Three electrons on a sphere around a monopole

Three electrons move on a continuous sphere of radius R = 5 bohr, pierced evenly by two flux quanta (all Landau levels, no Zeeman term). In units of R and ħ²/mR², and with kinetic momenta π, H = Σ½πᵢ² + ΣV over three pairs, with V = 5/r along the chord r. E is the lowest level with S = 3/2, L = 3.

Bounds are rounded outwards (lower ones down, upper ones up). Gaps come from the printed numbers.

Shells l = 1, 2, 3, 4, … have energies 0.5, 2.5, 5.5, 9.5, … This symmetry first occurs in the configuration (1)²(2), and has 1, 1, 1, 1, 3, 3, 1, … multiplets at kinetic energies 3.5, 5.5, 6.5, 7.5, 8.5, 10.5, 11.5, … So r ≤ 2 gives E ≥ 3.5 + 3 × 2.5 = 11.

In Legendre polynomials 1/r = ΣPₖ and r = 4/3 − (4/5)P₁ − (4/21)P₂ − (4/45)P₃ − … By exchange symmetry and angular momentum J, that state and the first of some other symmetries have these numbers of pairs.
pair | J | ⟨1/r⟩ = ⟨P₀⟩ + ⟨P₁⟩ + … | ⟨r⟩ | S = 3/2, L = 3 | S = 3/2, L = 2 | S = 1/2, L = 4 | S = 3/2, L = 1
(1)², antisymmetric | 1 | 1 − 1/4 − 1/20 = 7/10 | 54/35 | 1 | 1 | 0 | 1
(1)², symmetric | 2 | 1 + 1/4 + 1/100 = 63/50 | 198/175 | 0 | 0 | 1 | 0
(1)(2), antisymmetric | 1 | 1 − 3/10 + 1/10 − 3/35 = 5/7 | 164/105 | 0 | 9/10 | 0 | 1/2
(1)(2), antisymmetric | 2 | 1 + 1/15 − 1/5 − 1/35 = 88/105 | 416/315 | 2/3 | 1/6 | 0 | 3/2
(1)(2), antisymmetric | 3 | 1 − 2/15 − 4/35 − 1/245 = 110/147 | 3224/2205 | 4/3 | 14/15 | 3/2 | 0
(1)(2), symmetric | 3 | 1 + 7/15 + 3/35 + 1/245 = 1144/735 | 416/441 | 0 | 0 | 1/2 | 0
For S = 3/2, L = 3, first order is 3.5 + 5 × (0.70000 + 0.55873 + 0.99773), so E ≤ 14.783. Bazley's V ≥ Π(ΠV⁻¹Π)⁻¹Π, with Π projecting on this configuration, puts 1/⟨r⟩ for ⟨1/r⟩, giving 3.5 + 5 × (0.64815 + 0.50481 + 0.91191) ≈ 13.824, but the untouched levels start at 5.5, so only that much is proved.

Projecting V + c on all products under a kinetic cut leaves the others above cut − 3c. For example 1/(V + 12.1) ≈ 0.0609 − 0.0124P₁ − 0.00827P₂ − 0.00594P₃ − … Against Rayleigh–Ritz there, relative to the Coulomb shift 10.5:
cut | multiplets | c | lower | upper | gap | time
7.5 | 3 | 0 | 7.500 | 14.176 | 64% | 10 ms
10.5 | 7 | 0 | 10.500 | 14.081 | 34% | 20 ms
14.5 | 17 | 0.1 | 13.938 | 13.966 | 0.27% | 40 ms
21.5 | 38 | 2.5 | 13.9481 | 13.9561 | 0.076% | 0.11 s
32.5 | 82 | 6.1 | 13.9511 | 13.9539 | 0.027% | 0.24 s
50.5 | 172 | 12.1 | 13.9521 | 13.9533 | 0.011% | 3.3 s
At the last cut c = 0 would give 13.9512. Altogether 13.9521 ≤ E ≤ 13.9533. In the trial state's main configurations, the projected (and trial) state has weight 0.844 (0.843) in (1)²(2), 0.086 (0.086) in (1)(2)², 0.042 (0.042) in (1)²(3), 0.014 (0.014) in (1)(2)(3) and 0.005 (0.005) in (2)²(3), and its pairs average P₁ ≈ −0.293 (−0.293), P₂ ≈ −0.081 (−0.081) and P₃ ≈ 0.037 (0.037).

The same method encloses those other symmetries' lowest levels.
symmetry | first in | first order | lowest level | against E
S = 3/2, L = 2 | (1)²(2) | 3.5 + 5 × (0.70000 + 0.64286 + 0.13968 + 0.69841) ≈ 14.405 | [13.7710, 13.7731] | 0.1790 to 0.1823 below
S = 1/2, L = 4 | (1)²(2) | 3.5 + 5 × (1.26000 + 1.12245 + 0.77823) ≈ 19.303 | [15.167, 15.178] | 1.2137 to 1.2259 above
S = 3/2, L = 1 | (1)²(2) | 3.5 + 5 × (0.70000 + 0.35714 + 1.25714) ≈ 15.071 | [14.4538, 14.4577] | 0.5005 to 0.5056 above